A self-gravitating Bose mixture of 6 + 2 particles with masses 1 and 5

In the 3D continuum (ħ = 1), 6 bosons A of mass 1 and 2 bosons B of mass 5 attract through −g/r, with g = 1 for AA, 25 for BB and 5 for AB. Bound the lowest energy E at zero total momentum.

Final and intermediate bounds are rounded outwards (lower ones down, upper ones up). Gaps come from the printed bounds.

1. Sharing the kinetic energy. Give like pairs k = (pᵢ − pⱼ)/2, and unlike ones, with i in A, k = xpᵢ − ypⱼ, where x + y = 1. Each k is conjugate to its pair's separation, so if the kinetic energy is Σ ak², H is a sum of hydrogen atoms, each at least −g²/(4a). Let S and S′ be each species' sum of p², and ±Q its total momentum. Then Σ k² is (6S − Q²)/4 over AA, (2S′ − Q²)/4 over BB, and 2x²S + 6y²S′ + 2xyQ² over AB. Matching the kinetic energy fixes the three a. The best x below comes from a scan.
x = 5/6: (1/8)(6S − Q²)/4 + (1/8)(2S′ − Q²)/4 + 0.225(25S/18 + S′/6 + 5Q²/18) = S/2 + S′/10,
so E ≥ −(15·1²/(1/8) + 25²/(1/8) + 12·5²/0.225)/4 = −4840/3 ≥ −1614.
x = 0.9: (1/30)(6S − Q²)/4 + (1/6)(2S′ − Q²)/4 + (5/18)(1.62S + 0.06S′ + 0.18Q²) = S/2 + S′/10,
so E ≥ −(15·1²/(1/30) + 25²/(1/6) + 12·5²/(5/18))/4 = −1320.

2. Local energy. For ψ > 0, E is at least the least Hψ/ψ (Barta). Take a product of e^(−cr) over pairs, with c = μg and μ the reduced mass. Every 1/r cancels, each pair leaves −c²/(2μ), and each angle leaves −w cos θ, with w the product of the corner's two c over its mass. Maximize each triangle's three angles together. With unit vectors eᵢ along the opposite sides, taken round the triangle, Σ wᵢ cos θᵢ = w₁w₂w₃(Σ 1/wᵢ² − |Σ eᵢ/wᵢ|²)/2. Drop the square, unless one 1/w outweighs the other two: then the maximum is on a line, the two larger w less the smallest. Here c = 1/2 for AA, 125/2 for BB and 25/6 for AB, and the pairs leave −15·(1/4) − 3125/4 − 12·(125/12) = −910.
20 triangles AAA: w = 1/4, 1/4, 1/4 give at most 3·(1/4)/2 = 0.375
30 triangles AAB: w = 25/12, 25/12, 125/36 give at most ((125/36)·(25/12)/(25/12) + (125/36)·(25/12)/(25/12) + (25/12)·(25/12)/(125/36))/2 ≤ 4.098
Six triangles ABB: w = 625/36, 625/12, 625/12 give at most 625/12 + 625/12 − 625/36 ≤ 86.81
So E ≥ −910 − 20·0.375 − 30·4.098 − 6·86.81 ≥ −1562.

3. Product states. Any state bounds E from above, by −V²/(4T) after the best dilation, where V is its attraction and T its kinetic energy less the centre of mass's. N particles of mass m add N(1/m − 1/16)⟨p²⟩/2 to T. Clouds from e^(−ar) and e^(−br) have ⟨1/r₁₂⟩ = ab(a² + 3ab + b²)/(a + b)³, which is 5a/8 at a = b. For e^(−ar²/2) and e^(−br²/2) it's 2√(ab/(π(a + b))). T is 45/16 of an A's ⟨p²⟩ plus 0.1375 of a B's.
With A in e^(−2r) and B in e^(−11r), T = (45/16)·4 + 0.1375·121 = 27.8875 and V = 15·5·2/8 + 25·5·11/8 + 60·2·11·(2² + 3·2·11 + 11²)/13³ ≥ 305.38. So E ≤ −305.38²/(4·27.8875) ≤ −836.
With A in e^(−r²/2) and B in e^(−15r²), T = 1.5·(45/16 + 0.1375·30) = 333/32 and V = (2/√π)(15·√(1/2) + 25·√15 + 60·√(30/31)) ≥ 187.82. So E ≤ −187.82²/(4·(333/32)) ≤ −847.

Result: −1320 ≤ E ≤ −847. Relative to the trial state's total binding, 847, the gaps are 90.6% (shared kinetic energy at x = 5/6), 55.8% (shared kinetic energy at x = 0.9) and 84.4% (local energy). Alone, each species' energy is at least −N²(N − 1)mg²/16 (Hall–Post), or −45/4 − 3125/4 in all, so mixing gains at least 54.

Second case. 6 bosons A of mass 1 and 2 bosons B of mass 5 attract through −g/r, with g = 1 for AA, 1 for BB and 1 for AB.

1. Sharing the kinetic energy.
x = 5/6: (1/8)(6S − Q²)/4 + (1/8)(2S′ − Q²)/4 + 0.225(25S/18 + S′/6 + 5Q²/18) = S/2 + S′/10,
so E ≥ −(15·1²/(1/8) + 1²/(1/8) + 12·1²/0.225)/4 = −136/3 ≥ −45.34.
x = 3/4: 0.2(6S − Q²)/4 + (1/15)(2S′ − Q²)/4 + (8/45)(9S/8 + 3S′/8 + 3Q²/8) = S/2 + S′/10,
so E ≥ −(15·1²/0.2 + 1²/(1/15) + 12·1²/(8/45))/4 = −315/8 ≥ −39.38.

2. Local energy. Here c = 1/2 for AA, 5/2 for BB and 5/6 for AB, and the pairs leave −15·(1/4) − 5/4 − 12·(5/12) = −10.
20 triangles AAA: w = 1/4, 1/4, 1/4 give at most 3·(1/4)/2 = 0.375
30 triangles AAB: w = 5/12, 5/12, 5/36 give at most 5/12 + 5/12 − 5/36 ≤ 0.6945
Six triangles ABB: w = 25/36, 5/12, 5/12 give at most ((25/36)·(5/12)/(5/12) + (25/36)·(5/12)/(5/12) + (5/12)·(5/12)/(25/36))/2 ≤ 0.8195
So E ≥ −10 − 20·0.375 − 30·0.6945 − 6·0.8195 ≥ −43.26.

3. Product states. T is 45/16 of an A's ⟨p²⟩ plus 0.1375 of a B's.
With A in e^(−6r) and B in e^(−13r), T = (45/16)·36 + 0.1375·169 = 124.4875 and V = 15·5·6/8 + 5·13/8 + 12·6·13·(6² + 3·6·13 + 13²)/19³ ≥ 124.28. So E ≤ −124.28²/(4·124.4875) ≤ −31.01.
With A in e^(−r²/2) and B in e^(−2r²), T = 1.5·(45/16 + 0.1375·4) = 5.04375 and V = (2/√π)(15·√(1/2) + √2 + 12·√0.8) ≥ 25.675. So E ≤ −25.675²/(4·5.04375) ≤ −32.67.

Result: −39.38 ≤ E ≤ −32.67. Relative to the trial state's total binding, 32.67, the gaps are 38.8% (shared kinetic energy at x = 5/6), 20.5% (shared kinetic energy at x = 3/4) and 32.4% (local energy). Alone, each species' energy is at least −N²(N − 1)mg²/16 (Hall–Post), or −45/4 − 5/4 in all, so mixing gains at least 20.17.

Third case. 6 bosons A of mass 1 and 2 bosons B of mass 5 attract through −g/r, with g = 1 for AA, 2 for BB and 3 for AB.

1. Sharing the kinetic energy.
x = 5/6: (1/8)(6S − Q²)/4 + (1/8)(2S′ − Q²)/4 + 0.225(25S/18 + S′/6 + 5Q²/18) = S/2 + S′/10,
so E ≥ −(15·1²/(1/8) + 2²/(1/8) + 12·3²/0.225)/4 = −158.
x = 0.85: (89/845)(6S − Q²)/4 + (23/169)(2S′ − Q²)/4 + (40/169)(1.445S + 0.135S′ + 0.255Q²) = S/2 + S′/10,
so E ≥ −(15·1²/(89/845) + 2²/(23/169) + 12·3²/(40/169))/4 ≥ −157.1.

2. Local energy. Here c = 1/2 for AA, 5 for BB and 5/2 for AB, and the pairs leave −15·(1/4) − 5 − 12·(15/4) = −215/4.
20 triangles AAA: w = 1/4, 1/4, 1/4 give at most 3·(1/4)/2 = 0.375
30 triangles AAB: w = 5/4, 5/4, 5/4 give at most 3·(5/4)/2 = 1.875
Six triangles ABB: w = 25/4, 5/2, 5/2 give at most ((25/4)·(5/2)/(5/2) + (25/4)·(5/2)/(5/2) + (5/2)·(5/2)/(25/4))/2 = 6.75
So E ≥ −215/4 − 20·0.375 − 30·1.875 − 6·6.75 = −158.

3. Product states. T is 45/16 of an A's ⟨p²⟩ plus 0.1375 of a B's.
With A in e^(−2r) and B in e^(−5r), T = (45/16)·4 + 0.1375·25 = 235/16 and V = 15·5·2/8 + 2·5·5/8 + 36·2·5·(2² + 3·2·5 + 5²)/7³ ≥ 86.924. So E ≤ −86.924²/(4·(235/16)) ≤ −128.6.
With A in e^(−r²/2) and B in e^(−5r²/2), T = 1.5·(45/16 + 0.1375·5) = 21/4 and V = (2/√π)(15·√(1/2) + 2·√(5/2) + 36·√(5/6)) ≥ 52.618. So E ≤ −52.618²/(4·(21/4)) ≤ −131.8.

Result: −157.1 ≤ E ≤ −131.8. Relative to the trial state's total binding, 131.8, the gaps are 19.9% (shared kinetic energy at x = 5/6), 19.2% (shared kinetic energy at x = 0.85) and 19.9% (local energy). Alone, each species' energy is at least −N²(N − 1)mg²/16 (Hall–Post), or −45/4 − 5 in all, so mixing gains at least 115.5.